Local energies of the compass ladder in a field

Each cell n ∈ ℤ has two spins ½, with Pauli matrices (Xₙ, Yₙ, Zₙ) and (X′ₙ, Y′ₙ, Z′ₙ), and

H = Σₙ [−ZₙZₙ₊₁ − Z′ₙZ′ₙ₊₁ − 2 XₙX′ₙ − 0.5 (Xₙ + X′ₙ)].

Bound the ground-state energy per cell, e, by Barta's inequality with Jastrow functions.

Bounds are rounded outwards (lower ones down, upper ones and ⟨H⟩ up), but a fraction's decimal after ≈ is rounded to the nearest. Gaps come from the printed bounds.

No off-diagonal element in the z basis is positive. The ground state is then nonnegative, so for any ψ > 0, e is an average of the local energy Hψ/ψ per cell over configurations, and at least its minimum. A pattern lists the sites in the order 1, 1′, 2, … and repeats.

For ψ = 1 the local energy is −5 on ↑↑, −3 on ↑↑↑↓, −1 on ↑↑↓↓ and −11/3 on ↑↑↑↑↑↓, and a search of all patterns finds nothing lower than −5.

For ψ = Πₙ u^((1/2) (ZₙZₙ₊₁ + Z′ₙZ′ₙ₊₁)), lowering Zₙ and lowering Z′ₙ multiplies ψ by u^(−Zₙ₋₁ − Z′ₙ₋₁ − Zₙ₊₁ − Z′ₙ₊₁); lowering Zₙ and raising Z′ₙ, by u^(−Zₙ₋₁ + Z′ₙ₋₁ − Zₙ₊₁ + Z′ₙ₊₁); lowering Zₙ, by u^(−Zₙ₋₁ − Zₙ₊₁); lowering Z′ₙ, by u^(−Z′ₙ₋₁ − Z′ₙ₊₁) (with the values before the move).

pattern | local energy | at u = 6/5
↑↑ | −2 − 2u⁻⁴ − u⁻² | −3.6590
↑↑↑↓ | −2 − 0.5(u⁻² + u²) | −3.0672
↑↑↓↓ | 2 − u² − 2u⁴ | −3.5872
↑↑↑↑↑↓ | −5/3 − (11/6)u⁻² − (1/6)u² | −3.1798
↑↑↑↑↓↓ | −4/3 − (1/3)u² − (2/3)u⁴ | −3.1957

Each piece of the local energy depends on at most six consecutive spins, so a configuration is a path through overlapping words, and the lowest is a cycle. The table shows a few, including the lowest from a search of them all, the pattern ↑↑, so e ≥ −2371/648 ≈ −3.6590.

A matrix-product state of bond dimension 32 gives e ≤ −3.214. Each row below optimizes one factor for every product of z components of its type and of even degree. Distances count places in the order above. The factors printed above were simplified, so a row of the same type can do better. A gap is the distance to −3.214 as a fraction of |e| ≈ 3.214.

products | factors | e ≥ | gap | some lowest patterns | ⟨H⟩ in ψ | time
pairs, distance ≤ 1 | 2 | −5 | 56% | ↑↑, ↑↓, ↓↑ | −2.99999 | 0.01 s
pairs, distance ≤ 2 | 4 | −3.644 | 13% | ↑↑, ↑↓, ↓↑ | −3.200 | 0.01 s
pairs, distance ≤ 3 | 6 | −3.644 | 13% | ↑↑, ↑↓, ↓↑ | −3.200 | 0.01 s
pairs, distance ≤ 4 | 8 | −3.468 | 7.9% | ↑↑, ↑↓, ↓↑ | −3.201 | 0.04 s
pairs, distance ≤ 5 | 10 | −3.468 | 7.9% | ↑↑, ↑↓, ↓↑ | −3.201 | 0.07 s
pairs, distance ≤ 6 | 12 | −3.427 | 6.6% | ↑↑, ↑↓, ↓↑ | not computed | 0.4 s
degree ≤ 4, distance ≤ 3 | 8 | −3.416 | 6.3% | ↑↑, ↑↓, ↓↑ | −3.2100 | 0.03 s
degree ≤ 4, distance ≤ 4 | 16 | −3.309 | 3.0% | ↑↑, ↑↓, ↓↑ | −3.2129 | 0.07 s

So local energies and that state give −3.309 ≤ e ≤ −3.214. The lower bound comes from the optimized factors of the row “degree ≤ 4, distance ≤ 4”, by a separate certificate that is not printed. For comparison, locally translation-invariant density matrices on seven spins give e ≥ −3.239 (0.3 s), a gap of 0.025, which is 3.8 times narrower than the 0.095 of local energies. Altogether, with those density matrices, −3.239 ≤ e ≤ −3.214.